Two electrons in an elliptic quantum dot

Two electrons in a trap with frequencies 1 and 1.8 have the relative Hamiltonian H = p² + ¼[x² + 3.24y²] + λ/r on ℝ², in oscillator units, with λ = 20. E₁ ≤ E₂ ≤ … are its singlet levels that are odd in x and odd in y.

Bounds, including ρ, are rounded outwards (lower ones down, upper ones up). Gaps come from the printed numbers.

At λ = 0, the levels (i + ½) + 1.8(j + ½), with i odd and j odd, begin with 4.2 at (1, 1), 6.2 at (3, 1), 7.8 at (1, 3), 8.2 at (5, 1), 9.8 at (3, 3), 10.2 at (7, 1), 11.4 at (1, 5), 11.8 at (5, 3), 12.2 at (9, 1) and 13.4 at (3, 5). The tangent 20/r ≥ 30/3.52 − 10r²/3.52³ takes 0.9171 off each squared trap frequency, leaving modes 0.2879 and 1.5241. So E₁ ≥ 11.240 from 8.5227 + 1.5 × 0.2879 + 1.5 × 1.5241 and E₂ ≥ 11.816 from 8.5227 + 3.5 × 0.2879 + 1.5 × 1.5241.

Trial functions are rᵏ sin lθ exp(−0.325r²), with θ the angle from the x axis and |l| ≤ k ≤ D. H sends rᵏ to (l² − k²)rᵏ⁻² + λrᵏ⁻¹ + (1.3k + 1.3)rᵏ + (0.3875 − 0.56 cos²θ)rᵏ⁺², and between l = 2, 4 and 6, cos²θ has diagonal 1/2, 1/2, 1/2 and couplings 1/4 and 1/4.

Levels rise with λ, and if Eₙ₊₁ ≥ ρ, a state with mean η < ρ and variance σ² proves Eₙ ≥ η − σ²/(ρ − η). So start from E₁₀ ≥ 13.4, and raise λ while the Ritz value of E₉ (D = 28) stays under that.
λ | Ritz values just below η | η − σ²/(ρ − η) | from here on
3.5 | 11.05, 11.41, 12.74, 12.95 | 13.3288 − (1.0×10⁻⁸)/(13.4 − 13.3288) | E₉ ≥ 13.328
4 | 9.73, 11.22, 11.59, 12.91 | 13.1200 − (4.0×10⁻¹⁰)/(13.328 − 13.1200) | E₈ ≥ 13.119
4.5 | 9.66, 9.92, 11.39, 11.76 | 13.0806 − (6.6×10⁻¹¹)/(13.119 − 13.0806) | E₇ ≥ 13.08
8 | 9.39, 10.90, 11.23, 12.52 | 12.9614 − (8.3×10⁻¹⁰)/(13.08 − 12.9614) | E₆ ≥ 12.961
9 | 8.22, 9.76, 11.23, 11.60 | 12.8305 − (1.6×10⁻¹⁰)/(12.961 − 12.8305) | E₅ ≥ 12.83
12.5 | 9.48, 10.99, 12.38 | 12.8041 − (5.7×10⁻¹¹)/(12.83 − 12.8041) | E₄ ≥ 12.804
13.5 | 9.82, 11.33 | 12.6965 − (3.9×10⁻¹¹)/(12.804 − 12.6965) | E₃ ≥ 12.696
17.5 | 11.10 | 12.6150 − (9.1×10⁻¹²)/(12.696 − 12.6150) | E₂ ≥ 12.614

At λ = 20, take ρ = 12.614. The same inequality, Temple's, now bounds E₁ from the unrounded η and σ². E₁'s gap is relative to its Coulomb shift 7.65.
D | functions | E₁ | σ² for E₁ | gap | time
4 | 4 | [−68.32, 12.59] | 2.1 | 1058% | 6 ms
6 | 9 | [10.92, 12.02] | 0.65 | 14% | 7 ms
8 | 16 | [11.65, 11.88] | 0.16 | 3.0% | 10 ms
12 | 36 | [11.8437, 11.8475] | 0.0028 | 0.050% | 20 ms
16 | 64 | [11.847126, 11.847148] | 1.6×10⁻⁵ | 0.00029% | 30 ms
24 | 144 | [11.847146411, 11.847146413] | 1.2×10⁻¹⁰ | 2.6×10⁻⁸% | 90 ms
Neither 6.2 nor 11.816 could have served as Temple's ρ for E₁. E₁'s trial state has weights 0.4980, 0.3880, 0.0984, 0.0141, 0.0014, 0.0001 in l = 2, 4, 6, 8, 10, 12, and under 0.0001 in each other l.